Casimir inequalities for a spin-(1, 1, ½, ½) Heisenberg strip with four sites, one square and two pentagons per cell

Each cell n ∈ ℤ has spins aₙ, bₙ, cₙ and dₙ of lengths 1, 1, ½ and ½ (ħ = 1), and

H = Σₙ [aₙ·bₙ + aₙ·aₙ₊₁ + bₙ·bₙ₊₁ + bₙ·cₙ + dₙ·aₙ₊₁ + cₙ·dₙ].

Bound the ground-state energy per cell, e, in exact rationals by adding angular momenta.

Bounds and percentage ranges are rounded outwards (lower ends down, upper ends up), but a fraction's decimal after ≈ is rounded to the nearest. The gap and percentages come from the printed bounds.

Averaged over n, let x = ⟨aₙ·bₙ⟩, y = ⟨aₙ·aₙ₊₁ + bₙ·bₙ₊₁⟩/2, z = ⟨bₙ·cₙ + dₙ·aₙ₊₁⟩/2 and u = ⟨cₙ·dₙ⟩, so that e = x + 2y + 2z + u. A block here is two groups of spins, with one coupling inside each and one between them. The pairs in a group of total length A add up to [A(A + 1) − Σs(s + 1)]/2, and groups of lengths A ≥ B have a scalar product in [−B(A + 1), AB]. A block's lowest level, averaged over its images under the lattice's symmetries, is a linear inequality on the means, and a linear program combines these.

Single bonds give x ≥ −2, y ≥ −2, z ≥ −1 and u ≥ −3/4, so e ≥ −2 − 4 − 2 − 3/4 = −35/4 = −8.75.

Blocks of three spins:
- a₁·(b₁ + a₂) ≥ −1×(2 + 1), so x + y ≥ −3 (the last optimum had −4).
- a₂·(a₁ + a₃) ≥ −1×(2 + 1), so y ≥ −3/2 (was −2).
- c₁·(b₁ + d₁) ≥ −½×(3/2 + 1), so z + u ≥ −5/4 (was −7/4).
Then e = (x + y) + y + z + (z + u) ≥ −3 − 3/2 − 1 − 5/4 = −27/4 = −6.75. An optimal point is x = −3/2, y = −3/2, z = −1, u = −1/4.

Blocks of four spins:
- a₂·(a₁ + b₂ + a₃) ≥ −1×(3 + 1), so x + 2y ≥ −4 (was −9/2).
- b₁·(a₁ + c₁ + b₂) ≥ −1×(5/2 + 1), so x + y + z ≥ −7/2 (was −4).
- a₂·(a₁ + d₁ + a₃) ≥ −1×(5/2 + 1), so 2y + z ≥ −7/2 (was −4).
Then e = (1/3)(x + 2y) + (2/3)(x + y + z) + (1/3)(2y + z) + (z + u) ≥ −4/3 − 7/3 − 7/6 − 5/4 = −73/12 ≈ −6.0833. An optimal point is x = −4/3, y = −4/3, z = −5/6, u = −5/12.

Blocks of five spins:
- a₂·(a₁ + d₁ + b₂ + a₃) ≥ −1×(7/2 + 1), so x + 2y + z ≥ −9/2 (was −29/6).
Then e = (x + 2y + z) + (z + u) ≥ −9/2 − 5/4 = −23/4 = −5.75. An optimal point is x = −2, y = −1, z = −1/2, u = −3/4. Such blocks of six gain nothing in x, y, z and u alone.

Bring in the uncoupled p = ⟨aₙ·cₙ + dₙ·bₙ₊₁⟩/2, q = ⟨aₙ·dₙ + cₙ·bₙ₊₁⟩/2 and r = ⟨bₙ·cₙ₊₁ + dₙ·aₙ₊₂⟩/2, which must cancel in the end:
- With d₁ + a₂ of length ½ or 3/2, 3 (d₁ + a₂)·(a₁ + b₂ + a₃) + 8 d₁·a₂ is at least −6 − 8 = −14 or −18 + 4 = −14, so 3x + 6y + 8z + 3p + 3q + 3r ≥ −14.
- With c₁ + d₁ of length 0 or 1, −a₁·(c₁ + d₁) + c₁·d₁ is at least 0 − 3/4 = −3/4 or −1 + 1/4 = −3/4, so u − p − q ≥ −3/4.
- b₁·c₂ ≤ ½×1, so r ≤ 1/2.
Then e = (1/4)(x + 2y) + (1/4)(3x + 6y + 8z + 3p + 3q + 3r) + (1/4)u + (3/4)(u − p − q) − (3/4)r ≥ −1 − 7/2 − 3/16 − 9/16 − 3/8 = −45/8 = −5.625. An optimal point is x = −5/4, y = −11/8, z = −7/16, u = −3/4, p = 3/16, q = −3/16, r = 1/2.

All two-group blocks of up to six among nine consecutive spins (ordered a₁, b₁, c₁, d₁, a₂, …), with 20 unknowns, give e ≥ −21/4 = −5.25 from 8 inequalities, a separate certificate that is not printed. The uncoupled p, q and r were picked with hindsight, by trying subsets of the means in this program's certificate.

From above, take products of blocks in which two groups at full length are coupled to their least total spin. The projection theorem gives the moments, and a bond between blocks has their product. Periods of 1 and 2 cells were searched.
- Single spins, repeated every two cells: point a₁, c₁, d₁, b₂ up and b₁, a₂, c₂, d₂ down. Then x = −1, y = −1, z = −1/2 and u = 1/4, so e ≤ −15/4 = −3.75.
- Pairs: nothing lower was found.
- Up to five spins, repeated every two cells: couple a₁ + d₁ + b₂ (spin 5/2) with a₂ to total spin 3/2, pointing up, so that, for example, ⟨d₁·a₂⟩ = −7/10, ⟨a₁·a₂⟩ = −7/5, ⟨dᶻ₁⟩ = 21/50, ⟨aᶻ₁⟩ = 21/25 and ⟨aᶻ₂⟩ = −3/5; couple c₂ with d₂ to a singlet, so that ⟨c₂·d₂⟩ = −3/4; point c₁ up and b₁ down. Then x = (−21/25 − 7/5)/2 = −28/25, y = (−7/5 − 63/125 − 2×21/25)/4 = −112/125, z = (−1/2 + 2×0 − 7/10)/4 = −3/10 and u = (21/100 − 3/4)/2 = −27/100, so e ≤ −1891/500 = −3.782.

Numerically, locally translation-invariant density matrices on 9 spins certify e ≥ −5.142 (2 s for the best cluster tried), and a matrix-product state of bond dimension 32 certifies e ≤ −4.726 (1 s). The gap between the rational bounds −21/4 (from all two-group blocks) and −1891/500 is 1.47, about 31% of |e| ≈ 4.726. By the numerical bounds, the rational lower bound's own error is 7 to 36% of that gap.

The matrix-product state has x = −1.1345, y = −1.0906, z = −0.7639, u = 0.1168, p = 0.4010, q = 0.4069 and r = 0.4410 (uncertified). Its excess over −45/8, which includes its own error, is the sum of each inequality's slack times its multiplier:

inequality | slack | multiplier | product
x + 2y ≥ −4 | 0.6843 | 1/4 | 0.1711
3x + 6y + 8z + 3p + 3q + 3r ≥ −14 | 1.6884 | 1/4 | 0.4221
u ≥ −3/4 | 0.8668 | 1/4 | 0.2167
u − p − q ≥ −3/4 | 0.0589 | 3/4 | 0.0442
r ≤ 1/2 | 0.0590 | 3/4 | 0.0443

These products, from the rounded means, add up to 0.8984.

With coupling J on the u bonds, e = x + 2y + 2z + Ju. Leaving out the uncoupled pairs, the inequalities above give:

J | optimal x, y, z, u | e ≥
0 to 1 | −3/2, −1, −1, −1/4 | −11/2 − (1/4)J
1 to 4 | −2, −1, −1/2, −3/4 | −5 − (3/4)J